A three-state model of the double occupancy of N6 in NHCHCHCHCHNH, bounded by hand

C₄H₆N₂ is the planar all-trans zigzag NH–CH–CH–CH–CH–NH, numbered 1 to 6 in that order. Its chain bonds lie in the yz plane at ±30° to +y, with the even atoms towards +z, and all its angles are 120°, with the zigzag continued by the H on N1 and the H on N6. Its bonds, and their symmetric copies, are N1–C2 = 1.28, C2–C3 = 1.46, C3–C4 = 1.36, N–H = 1.01 and C–H = 1.09 Å. Take the Coulomb Hamiltonian Ĥ of 6 π electrons (38 more are frozen) in 6 orbitals: π₁² π₂² π₃² of Hartree–Fock (RHF) in cc-pVDZ, and the 3 virtual π combinations closest to the STO-3G space. A is the double occupancy of N6, n↑n↓ in its atomic π orbital, averaged over its C₂h images. Atomic orbitals are the valence STO-3G functions, projected on the active orbitals and Löwdin-orthogonalized.

Keep only the RHF determinant Φ and the normalized parts π₃² → π₄² of ĤΦ and π₂ → π₄ of AΦ. In that order, rounding defines a finite model. With rows separated by semicolons, the energy above Φ's, in 0.01 Eh, is
H = [0, 7, 0; 7, 55, −6; 0, −6, 44],
and A = 0.3313 + 0.01B, with
B = [0, 3, 17; 3, −1, −6; 17, −6, 0].
Enclose ⟨B⟩ in the lowest eigenvector ψ of H, whose eigenvalue is E₀. Bounds are rounded outwards.

The bounds on s² and 2sΔ, and the second proof's energy U, are rounded up before they are used. Widths and the percentage come from the printed numbers.

Without its first row and column, H has Gershgorin discs that start at 55 − 6 = 49 and 44 − 6 = 38. By interlacing, its second eigenvalue is at least β = 38. The discs of B give −23 ≤ B ≤ 23. A trial vector with mean energy U and variance σ² is within an angle of ψ whose sine s obeys s² ≤ σ²/(σ² + (β − U)²). If B has mean b and variance Δ² in it, splitting ψ along and across it gives b − 2sΔ − s²(b + 23) ≤ ⟨B⟩ ≤ b + 2sΔ + s²(23 − b).

Φ itself has U = b = 0, σ² = 7² = 49 and Δ² = 3² + 17² = 298. So s² ≤ 49/(49 + 38²) ≈ 0.0329, 2sΔ ≤ 6.27, and ⟨B⟩ lies in [−8, 8].

First-order perturbation theory gives (1, −7/55, 0/44), and 20 times that rounds to v = (20, −3, 0). Then v·v = 409, Hv = (−21, −25, 18) and Bv = (−9, 63, 358), so U = −345/409 ≈ −0.84352, σ² = 1390/409 − U² ≈ 2.6870, b = −369/409 ≈ −0.902 and Δ² = 132214/409 − b² ≈ 322.4. So s² ≤ 2.6870/(2.6870 + 38.844²) ≈ 0.00178, 2sΔ ≤ 1.52, and ⟨B⟩ lies in [−2.5, 0.7].

Correcting each entry but the first by its residual over H_ii − U gives (20, −3 + 27.5/55.8, −18/44.8), and 5 times that rounds to v = (100, −13, −2). Then v·v = 10173, Hv = (−91, −3, −10) and Bv = (−73, 325, 1778), so U = −9041/10173 ≈ −0.8887251, σ² = 8390/10173 − U² ≈ 0.034900, b = −15081/10173 ≈ −1.482 and Δ² = 3272238/10173 − b² ≈ 319.5. So s² ≤ 0.034900/(0.034900 + 38.889²) ≈ 2.31×10⁻⁵, 2sΔ ≤ 0.172, and ⟨B⟩ lies in [−1.66, −1.30].

Correcting each entry but the first by its residual over H_ii − U gives (100, −13 + 14.6/55.9, −2 + 11.8/44.9), and 5 times that rounds to v = (500, −64, −9). Then v·v = 254177, Hv = (−448, 34, −12) and Bv = (−345, 1618, 8884), so U = −226068/254177 ≈ −0.88941171, σ² = 202004/254177 − U² ≈ 0.0036843, b = −356008/254177 ≈ −1.401 and Δ² = 81662405/254177 − b² ≈ 319.3. So s² ≤ 0.0036843/(0.0036843 + 38.889²) ≈ 2.44×10⁻⁶, 2sΔ ≤ 0.0559, and ⟨B⟩ lies in [−1.46, −1.34].

A second proof needs no gap. If H + λB − L is positive, its mean in ψ gives λ⟨B⟩ ≥ L − E₀ ≥ L − U, with U = −0.88941 from the last v. Each L is just under the lowest eigenvalue of H + λB, found numerically, at the best of 12 round λ of each sign. For λ = 0.005 and L = −0.89649 that matrix is [0.89649, 7.015, 0.085; 7.015, 55.89149, −6.03; 0.085, −6.03, 44.89649]. Eliminating from the last row up, exactly but shown rounded, leaves [0.896329, 7.026416; 7.026416, 55.081607], and finally 0.896329 − 7.026416²/55.081607 ≈ 1×10⁻⁵. All pivots are positive, so ⟨B⟩ ≥ (−0.89649 + 0.88941)/0.005 = −1.416.

For λ = −0.005 and L = −0.88289 that matrix is [0.88289, 6.985, −0.085; 6.985, 55.88789, −5.97; −0.085, −5.97, 44.88289]. Eliminating from the last row up, exactly but shown rounded, leaves [0.882729, 6.973694; 6.973694, 55.093803], and finally 0.882729 − 6.973694²/55.093803 ≈ 9×10⁻⁶. All pivots are positive, so ⟨B⟩ ≤ (−0.88289 + 0.88941)/(−0.005) = −1.304.

The two intervals are about equally wide. Together they put ⟨B⟩ in [−1.416, −1.34], and this model's ⟨A⟩ in [0.31714, 0.3179]. Diagonalization (uncertified) gives E₀ = −0.88949, a second eigenvalue of 41.5 against β = 38, and ⟨B⟩ = −1.360, of whose size the width is 5.6%. With all ¹Ag states of these orbitals, ⟨A⟩ would be 0.217; the bounds cover neither the truncation nor the rounding.